The order of levels in a quartic-plus-sextic potential in three dimensions

(a) A particle in three dimensions has H = −∇² + V with V = r⁶/2 + 2r⁴ (ħ²/2m = 1). Let E(n, ℓ) be the level with n radial nodes and angular momentum ℓ ≥ 0. Place E(1, 0) among the nodeless levels E(0, ℓ).
(b) As in (a), with V = r⁶ + 2r⁴.
(c) As in (a), with V = 2r⁶ + 2r⁴.

Bounds are rounded outwards (lower ones down, upper ones up). Percentages come from the rounded numbers as printed.

(a) Sector ℓ = 0. Here ∇²ψ = ψ″ + 2ψ′/r, with weight r². The harmonic potential V₀ = 9r² has levels eₙ = 3(4n + 3). Since
  V − V₀ + 59/8 = r⁶/2 + 2r⁴ − 9r² + 59/8 = (r² − 3/2)²(r²/2 + 47/16) + (9/16)(r² − 7/6)² ≥ 0
min–max gives E(1, 0) ≥ 21 − 59/8 = 109/8.

Take φ = e^(−3r²/2) and the orthogonal χ = (r² − 1/2)φ. Matrix elements are taken as (g, Hh) = ∫(g′h′ + Vgh). Averaging over the normalized φ², ⟨rⁿ⁺²⟩/⟨rⁿ⟩ = (n + 3)/6, so ⟨r²⟩ = 1/2, ⟨r⁴⟩ = 5/12, ⟨r⁶⟩ = 35/72, ⟨r⁸⟩ = 35/48 and ⟨r¹⁰⟩ = 385/288. Then
  (φ, Hφ) = ⟨r⁶/2 + 2r⁴ + 9r²⟩ = 35/144 + 5/6 + 9/2 = 803/144
  (φ, Hχ) = ⟨r⁸/2 + 7r⁶/4 + 8r⁴ − 21r²/2⟩ = 35/96 + 245/288 + 10/3 − 21/4 = −101/144
  (χ, Hχ) = ⟨r¹⁰/2 + 3r⁸/2 + 57r⁶/8 − 41r⁴/2 + 49r²/4⟩ = 385/576 + 35/32 + 665/192 − 205/24 + 49/8 = 809/288
  ‖χ‖² = ⟨r⁴ − r² + 1/4⟩ = 5/12 − 1/2 + 1/4 = 1/6
The Ritz values solve (E − 803/144)(E − 809/48) = 10201/3456, so E(0, 0) ≤ 1615/144 − √((203/36)² + 10201/3456) < 5.33 and E(1, 0) ≤ 1615/144 + √((203/36)² + 10201/3456) < 17.12.

Sector ℓ = 1, where ψ = rf(r) times a harmonic and the weight is r⁴. The state f = e^(−ar²/2) has ⟨rⁿ⁺²⟩/⟨rⁿ⟩ = (n + 5)/(2a), and kinetic energy 5a/2. So ⟨H⟩ = 5a/2 + 315/(16a³) + 35/(2a²), which has a minimum near a = 2.82, and a = 3 gives E(0, 1) ≤ 15/2 + 35/48 + 35/18 = 1465/144 < 10.18.

Sector ℓ = 3, where ψ = r³f(r) times a harmonic and the weight is r⁸. Here H ≥ inf U with U = V + div W − W² and div W = W′ + 8W/r. For W = 3r,
  div W = 27 and W² = 9r²
  U = r⁶/2 + 2r⁴ − 9r² + 27
  U − 157/8 = r⁶/2 + 2r⁴ − 9r² + 59/8 = (r² − 3/2)²(r²/2 + 47/16) + (9/16)(r² − 7/6)² ≥ 0
so E(0, 3) ≥ 157/8 > 19.62.

So E(0, 1) < E(1, 0) < E(0, 3), with 13.62 ≤ E(1, 0) ≤ 17.12, a width of 30% of its numerical height above E(0, 0). These bounds don't place E(0, 2). Numerically (uncertified), E(1, 0) ≈ 16.752, E(0, 0) ≈ 5.260, E(0, 1) ≈ 9.969, E(0, 2) ≈ 15.380 and E(0, 3) ≈ 21.386.

(b) Sector ℓ = 0. Here ∇²ψ = ψ″ + 2ψ′/r, with weight r². The harmonic potential V₀ = 9r² has levels eₙ = 3(4n + 3). Since
  V − V₀ + 25/4 = r⁶ + 2r⁴ − 9r² + 25/4 = r²(r² − 1)² + 4(r² − 5/4)² ≥ 0
min–max gives E(1, 0) ≥ 21 − 25/4 = 59/4.

Take φ = e^(−7r²/4) and the orthogonal χ = (r² − 3/7)φ. Averaging over the normalized φ², ⟨rⁿ⁺²⟩/⟨rⁿ⟩ = (n + 3)/7, so ⟨r²⟩ = 3/7, ⟨r⁴⟩ = 15/49, ⟨r⁶⟩ = 15/49, ⟨r⁸⟩ = 135/343 and ⟨r¹⁰⟩ = 1485/2401. Then
  (φ, Hφ) = ⟨r⁶ + 2r⁴ + 49r²/4⟩ = 15/49 + 30/49 + 21/4 = 1209/196
  (φ, Hχ) = ⟨r⁸ + 11r⁶/7 + 319r⁴/28 − 49r²/4⟩ = 135/343 + 165/343 + 4785/1372 − 21/4 = −87/98
  (χ, Hχ) = ⟨r¹⁰ + 8r⁸/7 + 2101r⁶/196 − 2365r⁴/98 + 49r²/4⟩ = 1485/2401 + 1080/2401 + 31515/9604 − 35475/4802 + 21/4 = 10623/4802
  ‖χ‖² = ⟨r⁴ − 6r²/7 + 9/49⟩ = 15/49 − 18/49 + 9/49 = 6/49
The Ritz values solve (E − 1209/196)(E − 3541/196) = 2523/392, so E(0, 0) ≤ 2375/196 − √((583/98)² + 2523/392) < 5.65 and E(1, 0) ≤ 2375/196 + √((583/98)² + 2523/392) < 18.59.

Sector ℓ = 1, where ψ = rf(r) times a harmonic and the weight is r⁴. The state f = e^(−ar²/2) has ⟨rⁿ⁺²⟩/⟨rⁿ⟩ = (n + 5)/(2a), and kinetic energy 5a/2. So ⟨H⟩ = 5a/2 + 315/(8a³) + 35/(2a²), which has a minimum near a = 3.08, and a = 3 gives E(0, 1) ≤ 15/2 + 35/24 + 35/18 = 785/72 < 10.91.

Sector ℓ = 3, where ψ = r³f(r) times a harmonic and the weight is r⁸. Here H ≥ inf U with U = V + div W − W² and div W = W′ + 8W/r. For W = 3r,
  div W = 27 and W² = 9r²
  U = r⁶ + 2r⁴ − 9r² + 27
  U − 83/4 = r⁶ + 2r⁴ − 9r² + 25/4 = r²(r² − 1)² + 4(r² − 5/4)² ≥ 0
so E(0, 3) ≥ 83/4 = 20.75.

So E(0, 1) < E(1, 0) < E(0, 3), with 14.75 ≤ E(1, 0) ≤ 18.59, a width of 31% of its numerical height above E(0, 0). These bounds don't place E(0, 2). Numerically (uncertified), E(1, 0) ≈ 18.151, E(0, 0) ≈ 5.605, E(0, 1) ≈ 10.686, E(0, 2) ≈ 16.567 and E(0, 3) ≈ 23.130.

(c) Sector ℓ = 0. Here ∇²ψ = ψ″ + 2ψ′/r, with weight r². The harmonic potential V₀ = 9r² has levels eₙ = 3(4n + 3). Since
  V − V₀ + 41/8 = 2r⁶ + 2r⁴ − 9r² + 41/8 = (r² − 1)²(2r² + 4) + 2(r² − 3/4)² ≥ 0
min–max gives E(1, 0) ≥ 21 − 41/8 = 127/8.

Take φ = e^(−2r²) and the orthogonal χ = (r² − 3/8)φ. Averaging over the normalized φ², ⟨rⁿ⁺²⟩/⟨rⁿ⟩ = (n + 3)/8, so ⟨r²⟩ = 3/8, ⟨r⁴⟩ = 15/64, ⟨r⁶⟩ = 105/512, ⟨r⁸⟩ = 945/4096 and ⟨r¹⁰⟩ = 10395/32768. Then
  (φ, Hφ) = ⟨2r⁶ + 2r⁴ + 16r²⟩ = 105/256 + 15/32 + 6 = 1761/256
  (φ, Hχ) = ⟨2r⁸ + 5r⁶/4 + 61r⁴/4 − 14r²⟩ = 945/2048 + 525/2048 + 915/256 − 21/4 = −981/1024
  (χ, Hχ) = ⟨2r¹⁰ + r⁸/2 + 473r⁶/32 − 887r⁴/32 + 49r²/4⟩ = 10395/16384 + 945/8192 + 49665/16384 − 13305/2048 + 147/32 = 15387/8192
  ‖χ‖² = ⟨r⁴ − 3r²/4 + 9/64⟩ = 15/64 − 9/32 + 9/64 = 3/32
The Ritz values solve (E − 1761/256)(E − 5129/256) = 320787/32768, so E(0, 0) ≤ 3445/256 − √((421/64)² + 320787/32768) < 6.18 and E(1, 0) ≤ 3445/256 + √((421/64)² + 320787/32768) < 20.75.

Sector ℓ = 1, where ψ = rf(r) times a harmonic and the weight is r⁴. The state f = e^(−ar²/2) has ⟨rⁿ⁺²⟩/⟨rⁿ⟩ = (n + 5)/(2a), and kinetic energy 5a/2. So ⟨H⟩ = 5a/2 + 315/(4a³) + 35/(2a²), which has a minimum near a = 3.46, and a = 7/2 gives E(0, 1) ≤ 35/4 + 90/49 + 10/7 = 2355/196 < 12.02.

Sector ℓ = 3, where ψ = r³f(r) times a harmonic and the weight is r⁸. Here H ≥ inf U with U = V + div W − W² and div W = W′ + 8W/r. For W = 4r,
  div W = 36 and W² = 16r²
  U = 2r⁶ + 2r⁴ − 16r² + 36
  U − 137/6 = 2r⁶ + 2r⁴ − 16r² + 79/6 = (r² − 4/3)²(2r² + 22/3) + 7/54 ≥ 0
so E(0, 3) ≥ 137/6 > 22.83.

So E(0, 1) < E(1, 0) < E(0, 3), with 15.87 ≤ E(1, 0) ≤ 20.75, a width of 35% of its numerical height above E(0, 0). These bounds don't place E(0, 2). Numerically (uncertified), E(1, 0) ≈ 20.162, E(0, 0) ≈ 6.124, E(0, 1) ≈ 11.747, E(0, 2) ≈ 18.298 and E(0, 3) ≈ 25.646.